Concavity between exact solutions for a sextic potential in five dimensions

(a) A particle in five dimensions has H = −∇² + V with V = 9r⁶ − 3r⁴ − 107r²/4 (ħ²/2m = 1). E₀ is its lowest energy. Enclose E₀ using nearby potentials whose lowest states are known in closed form.
(b) A particle in five dimensions has H = −∇² + V with V = 9r⁶ − 3r⁴ − 131r²/4 (ħ²/2m = 1). E₀ is its lowest energy with angular momentum ℓ = 1. The rest is as in (a).
(c) A particle in five dimensions has H = −∇² + V with V = 9r⁶ − 3r⁴ − 155r²/4 (ħ²/2m = 1). E₀ is its lowest energy with angular momentum ℓ = 2. The rest is as in (a).

Bounds, including those on roots, are rounded outwards (lower ones down, upper ones up). Gaps and percentages come from the rounded numbers as printed.

(a) The ground state has no node, so work among radial states. Here ∇²ψ = ψ″ + 4ψ′/r, with weight r⁴.

Let λ be the coefficient of r² in V, here −107/4. The lowest level E(λ) is a minimum of linear functions, so it is concave. With φ = e^(r²/4 − 3r⁴/4),
  Hφ = [(λ + 83/4)r² − 5/2]φ
  H(r²φ) = [(λ + 131/4)r⁴ − 9r²/2 − 10]φ
  H(r⁴φ) = [(λ + 179/4)r⁶ − 13r⁴/2 − 28r²]φ
At λ = −12N − 83/4, H keeps polynomials of degree N in r², times φ. The N + 1 eigenfunctions so found have at most N nodes, so they are the lowest.

N = 0, λ = −83/4: E = −5/2.

N = 1, λ = −131/4: the matrix [[−5/2, −10], [−12, −9/2]] has the characteristic polynomial (2E − 15)(2E + 29)/4, with lowest root −29/2.

N = 2, λ = −179/4: the matrix [[−5/2, −10, 0], [−24, −9/2, −28], [0, −12, −13/2]] has the characteristic polynomial E³ + 27E²/2 − 2077E/4 − 18615/8, with lowest root between −28.7471 and −28.747.

The chord from N = 0 to 1 lies under the curve, so E₀ ≥ (1/2)(−2.5) + (1/2)(−14.5) ≥ −8.5. The chord from N = 2 to 1, continued, lies over it: E₀ ≤ (3/2)(−14.5) − (1/2)(−28.7471) ≤ −7.3764.

A rough trial state does no better. Take ψ = φ = r³ e^(−3r²), so that ψ′/φ = 3/r − 6r. Averaging over the normalized φ², ⟨rⁿ⁺²⟩/⟨rⁿ⟩ = (n + 11)/12, so ⟨1/r²⟩ = 4/3, ⟨r²⟩ = 11/12, ⟨r⁴⟩ = 143/144 and ⟨r⁶⟩ = 715/576. Then
  kinetic = ⟨36r² − 36 + 9/r²⟩ = 33 − 36 + 12 = 9
  potential = ⟨9r⁶ − 3r⁴ − 107r²/4⟩ = 715/64 − 143/48 − 1177/48 = −1045/64
and E₀ ≤ 9 − 1045/64 = −469/64 < −7.3281.

So −8.5000 ≤ E₀ ≤ −7.3764, a gap of 8.7% of the zero-point energy (12.9). Numerically (uncertified) E₀ ≈ −8.21593. On the same scale the lower bound misses it by 2.2%, and the upper bounds −7.3764 and −7.3281 by 6.5% and 6.9%.

(b) Writing ψ = rYf(r), with Y a spherical harmonic, makes f a radial function in 7 dimensions, with ∇²f = f″ + 6f′/r and weight r⁶.

Let λ be the coefficient of r² in V, here −131/4. With φ = e^(r²/4 − 3r⁴/4),
  Hφ = [(λ + 107/4)r² − 7/2]φ
  H(r²φ) = [(λ + 155/4)r⁴ − 11r²/2 − 14]φ
  H(r⁴φ) = [(λ + 203/4)r⁶ − 15r⁴/2 − 36r²]φ
At λ = −12N − 107/4, H keeps polynomials of degree N in r², times φ.

N = 0, λ = −107/4: E = −7/2.

N = 1, λ = −155/4: the matrix [[−7/2, −14], [−12, −11/2]] has the characteristic polynomial (2E − 17)(2E + 35)/4, with lowest root −35/2.

N = 2, λ = −203/4: the matrix [[−7/2, −14, 0], [−24, −11/2, −36], [0, −12, −15/2]] has the characteristic polynomial E³ + 33E²/2 − 2725E/4 − 31101/8, with lowest root between −33.4085 and −33.4084.

The chord from N = 0 to 1 lies under the curve, so E₀ ≥ (1/2)(−3.5) + (1/2)(−17.5) ≥ −10.5. The chord from N = 2 to 1, continued, lies over it: E₀ ≤ (3/2)(−17.5) − (1/2)(−33.4085) ≤ −9.5457.

A trial state does better. Take f = φ = r⁵ e^(−7r²/2), so that f′/φ = 5/r − 7r. Averaging over the normalized φ², ⟨rⁿ⁺²⟩/⟨rⁿ⟩ = (n + 17)/14, so ⟨1/r²⟩ = 14/15, ⟨r²⟩ = 17/14, ⟨r⁴⟩ = 323/196 and ⟨r⁶⟩ = 969/392. Then
  kinetic = ⟨49r² − 70 + 25/r²⟩ = 119/2 − 70 + 70/3 = 77/6
  potential = ⟨9r⁶ − 3r⁴ − 131r²/4⟩ = 8721/392 − 969/196 − 2227/56 = −629/28
and E₀ ≤ 77/6 − 629/28 = −809/84 < −9.6309.

So −10.5000 ≤ E₀ ≤ −9.6309, a gap of 4.9% of the height above the bottom of the well (17.8). Numerically (uncertified) E₀ ≈ −10.25949. On the same scale the lower bound misses it by 1.4%, and the upper bounds −9.5457 and −9.6309 by 4.0% and 3.5%.

(c) Writing ψ = r²Yf(r), with Y a spherical harmonic, makes f a radial function in 9 dimensions, with ∇²f = f″ + 8f′/r and weight r⁸.

Let λ be the coefficient of r² in V, here −155/4. With φ = e^(r²/4 − 3r⁴/4),
  Hφ = [(λ + 131/4)r² − 9/2]φ
  H(r²φ) = [(λ + 179/4)r⁴ − 13r²/2 − 18]φ
  H(r⁴φ) = [(λ + 227/4)r⁶ − 17r⁴/2 − 44r²]φ
At λ = −12N − 131/4, H keeps polynomials of degree N in r², times φ.

N = 0, λ = −131/4: E = −9/2.

N = 1, λ = −179/4: the matrix [[−9/2, −18], [−12, −13/2]] has the characteristic polynomial E² + 11E − 747/4, with lowest root −11/2 − √217, between −20.231 and −20.2309.

N = 2, λ = −227/4: the matrix [[−9/2, −18, 0], [−24, −13/2, −44], [0, −12, −17/2]] has the characteristic polynomial E³ + 39E²/2 − 3349E/4 − 46395/8, with lowest root between −37.6475 and −37.6474.

The chord from N = 0 to 1 lies under the curve, so E₀ ≥ (1/2)(−4.5) + (1/2)(−20.231) ≥ −12.3655. The chord from N = 2 to 1, continued, lies over it: E₀ ≤ (3/2)(−20.2309) − (1/2)(−37.6475) ≤ −11.5226.

A trial state does better. Take f = φ = r^(11/2) e^(−15r²/4), so that f′/φ = 11/(2r) − 15r/2. Averaging over the normalized φ², ⟨rⁿ⁺²⟩/⟨rⁿ⟩ = (n + 20)/15, so ⟨1/r²⟩ = 5/6, ⟨r²⟩ = 4/3, ⟨r⁴⟩ = 88/45 and ⟨r⁶⟩ = 704/225. Then
  kinetic = ⟨225r²/4 − 165/2 + 121/(4r²)⟩ = 75 − 165/2 + 605/24 = 425/24
  potential = ⟨9r⁶ − 3r⁴ − 155r²/4⟩ = 704/25 − 88/15 − 155/3 = −2203/75
and E₀ ≤ 425/24 − 2203/75 = −2333/200 = −11.665.

So −12.3655 ≤ E₀ ≤ −11.6650, a gap of 3.0% of the height above the bottom of the well (23.5). Numerically (uncertified) E₀ ≈ −12.15344. On the same scale the lower bound misses it by 0.90%, and the upper bounds −11.5226 and −11.6650 by 2.7% and 2.1%.